Order of two Bloch levels at k = (1/2, 1/2, 0) in a body-centred tetragonal lattice with space group I4mm

A particle in the infinite continuum has H = −∇² + V, with

V = 1.5 C₁ − 0.5 C₂
C₁ = cos x cos z + cos y cos z
C₂ = sin 2z

The coordinates are the phases bᵢ·r of the conventional cell's reciprocal basis, so ∇² = ∂x² + ∂y² + 1.5∂z², with energies in units of ħ²b₁²/2m. Reciprocal vectors G = (h, j, l) have integer entries with h + j + l even, and |G|² = h² + j² + 1.5l².

At Bloch vector k = (1/2, 1/2, 0), sector A is odd under (x, y, z) → (−x, −y, z) and (−y, −x, z). Sector B is even under (−y, −x, z) and (−x, −y, z). Bound their lowest levels, E_A and E_B, and Δ = E_B − E_A.

Bounds are rounded outwards (lower ones down, upper ones up). Percentages and bounds on Δ come from the printed numbers.

Term by term V ≥ −(1.5×2 + 0.5×1) = −3.5, and subdividing the cell proves V ≥ v = −3.15.

Sector A has symmetrized waves of kinetic energy 0.5, 2.5, 4, …, of which twelve are needed.

function | kinetic energy t | mean square
f₁ = sin(x/2 + y/2) | 0.5 | 1/2
f₂ = sin(3x/2 − y/2) − sin(x/2 − 3y/2) | 2.5 | 1
f₃ = sin(3x/2 + y/2) sin z + sin(x/2 + 3y/2) sin z | 4 | 1/2
f₄ = sin(3x/2 + y/2) cos z + sin(x/2 + 3y/2) cos z | 4 | 1/2
f₅ = sin(3x/2 + 3y/2) | 4.5 | 1/2
f₆ = sin(5x/2 + y/2) + sin(x/2 + 5y/2) | 6.5 | 1
f₇ = sin(x/2 + y/2) sin 2z | 6.5 | 1/4
f₈ = sin(x/2 + y/2) cos 2z | 6.5 | 1/4
f₉ = sin(3x/2 − y/2) cos 2z − sin(x/2 − 3y/2) cos 2z | 8.5 | 1/2
f₁₀ = sin(3x/2 + 3y/2) cos 2z | 10.5 | 1/4
f₁₁ = sin(5x/2 + y/2) cos 2z + sin(x/2 + 5y/2) cos 2z | 12.5 | 1/2
f₁₂ = sin(3x/2 + y/2) sin 3z + sin(x/2 + 3y/2) sin 3z | 16 | 1/2

C₁f₁ = (1/2) f₄
C₂f₁ = f₇
Vf₁ = 0.75 f₄ − 0.5 f₇
C₁f₄ = (1/2) f₁ + (1/4) f₂ + (1/2) f₅ + (1/4) f₆ + (1/2) f₈ + (1/4) f₉ + (1/2) f₁₀ + (1/4) f₁₁
C₂f₄ = (1/2) f₃ + (1/2) f₁₂
Vf₄ = 0.75 f₁ + 0.375 f₂ − 0.25 f₃ + 0.75 f₅ + 0.375 f₆ + 0.75 f₈ + 0.375 f₉ + 0.75 f₁₀ + 0.375 f₁₁ − 0.25 f₁₂

So f₁ has energy θ = 0.5, and squared couplings (after normalization) w₄ = 0.75² = 0.5625 and w₇ = 0.5²/2 = 0.125. Orthogonal to f₁ and f₄, H ≥ t + v ≥ 2.5 − 3.15 = −0.65. So E = −0.73 is a lower bound if the Schur complement of H − E on f₁ and f₄ is nonnegative. Each other function lowers that by at most the product of its couplings over t + v − E, which leaves 1/2 × [[a, b], [b, c]], with
a = 1.23 − 0.125/4.08 ≥ 1.199
c = 4.73 − 0.28125/0.08 − 0.0625/1.58 − 0.5625/2.08 − 0.5625/4.08 − 0.140625/6.08 − 0.28125/8.08 − 0.140625/10.08 − 0.0625/13.58 ≥ 0.69
b = 0.75
As a > 0 and ac ≥ b², E_A ≥ −0.73. From above, f₁ + u f₄ has energy (0.5 + 1.5 u + 4 u²)/(1 + u²), and u = −0.21 gives E_A ≤ 0.35.

Sector B starts at t = 0.5, 2, 2, …, of which nine are needed.

function | t | mean square
g₁ = cos(x/2 + y/2) | 0.5 | 1/2
g₂ = cos(x/2 − y/2) cos z | 2 | 1/4
g₃ = cos(x/2 − y/2) sin z | 2 | 1/4
g₄ = cos(3x/2 − y/2) + cos(x/2 − 3y/2) | 2.5 | 1
g₅ = cos(3x/2 + y/2) cos z + cos(x/2 + 3y/2) cos z | 4 | 1/2
g₆ = cos(x/2 + y/2) cos 2z | 6.5 | 1/4
g₇ = cos(x/2 + y/2) sin 2z | 6.5 | 1/4
g₈ = cos(3x/2 − y/2) cos 2z + cos(x/2 − 3y/2) cos 2z | 8.5 | 1/2
g₉ = cos(x/2 − y/2) sin 3z | 14 | 1/4

C₁g₁ = g₂ + (1/2) g₅
C₂g₁ = g₇
Vg₁ = 1.5 g₂ + 0.75 g₅ − 0.5 g₇
C₁g₂ = (1/2) g₁ + (1/4) g₄ + (1/2) g₆ + (1/4) g₈
C₂g₂ = (1/2) g₃ + (1/2) g₉
Vg₂ = 0.75 g₁ − 0.25 g₃ + 0.375 g₄ + 0.75 g₆ + 0.375 g₈ − 0.25 g₉

Here θ = 0.5, and w₂ = 1.5²/2 = 1.125, w₅ = 0.75² = 0.5625 and w₇ = 0.5²/2 = 0.125. Keeping g₁ and g₂, with E = −1.21 below 2 − 3.15:
a = 1.71 − 0.5625/2.06 − 0.125/4.56 ≥ 1.409
c = 1.605 − 0.03125/0.06 − 0.28125/0.56 − 0.28125/4.56 − 0.140625/6.56 − 0.03125/12.06 ≥ 0.496
b = 0.75
As a > 0 and ac ≥ b², E_B ≥ −1.21. From above, g₁ + u g₂ has energy (0.5 + 1.5 u + u²)/(1 + 0.5 u²), and u = −0.73 gives E_B ≤ −0.04.

So far −1.56 ≤ Δ ≤ 0.69, which leaves the order open. Now let P project on a sector's n functions of least kinetic energy, listed above or not. Ritz's upper bound ignores the rest. Schur's lower bound keeps the couplings to them, but lowers V to −3.15 among them. Aronszajn's lowers W = V + 3.15 ≥ 0 to WP(PWP)⁻¹PW, and also bounds the second level, which Temple's inequality needs.

sector | n | Ritz (upper) | Schur | Aronszajn | Temple | (upper − best lower)/splitting | time
A | 1 | 0.50 | −0.66 | −0.66 | no bound | 190% | 4 ms
A | 4 | 0.340 | 0.256 | 0.269 | 0.141 | 12% | 4 ms
A | 10 | 0.3091 | 0.3035 | 0.3038 | 0.2886 | 0.87% | 4 ms
A | 23 | 0.30570 | 0.30499 | 0.30501 | 0.30114 | 0.11% | 5 ms
A | 54 | 0.3051361 | 0.3051323 | 0.3051323 | 0.3050885 | 0.00062% | 9 ms
B | 1 | 0.50 | −1.72 | −1.40 | no bound | 311% | 4 ms
B | 3 | −0.05 | −0.97 | −0.79 | no bound | 121% | 4 ms
B | 7 | −0.23 | −0.36 | −0.34 | −0.51 | 18% | 3 ms
B | 17 | −0.3010 | −0.3067 | −0.3064 | −0.3306 | 0.88% | 4 ms
B | 38 | −0.30536 | −0.30550 | −0.30550 | −0.30659 | 0.023% | 7 ms
B | 88 | −0.30547684 | −0.30547751 | −0.30547750 | −0.30548879 | 0.00011% | 16 ms

Hence −0.61061360 ≤ Δ ≤ −0.61060914, and B is lower. Among all the levels at this k (uncertified), E_A is band 2 and E_B is band 1.

First-order perturbation theory gives Δ = 0, missing the splitting. Second order gives 0.5 − 0.5625/3.5 − 0.125/6 ≈ 0.3185 for A, which is provably too high, by about 2.2% of |Δ|. For B it gives 0.5 − 1.125/1.5 − 0.5625/3.5 − 0.125/6 ≈ −0.4315, which is provably too low, by about 21% of |Δ|.

Against E_A ≈ 0.30513, at n = 10 the Ritz value, 0.30901, is 0.00388 too high and the Schur bound, 0.30355, is 0.00158 too low. The omitted part of the state has mean kinetic energy 11 and mean potential −0.5 (uncertified), where the bound assumes −3.15. Giving every omitted function the least of their kinetic energies, 8.5, makes the Schur bound 0.30093, which multiplies its error by 2.7. Using the floor −3.5 instead makes the Schur bound 0.30324, which multiplies its error by 1.2.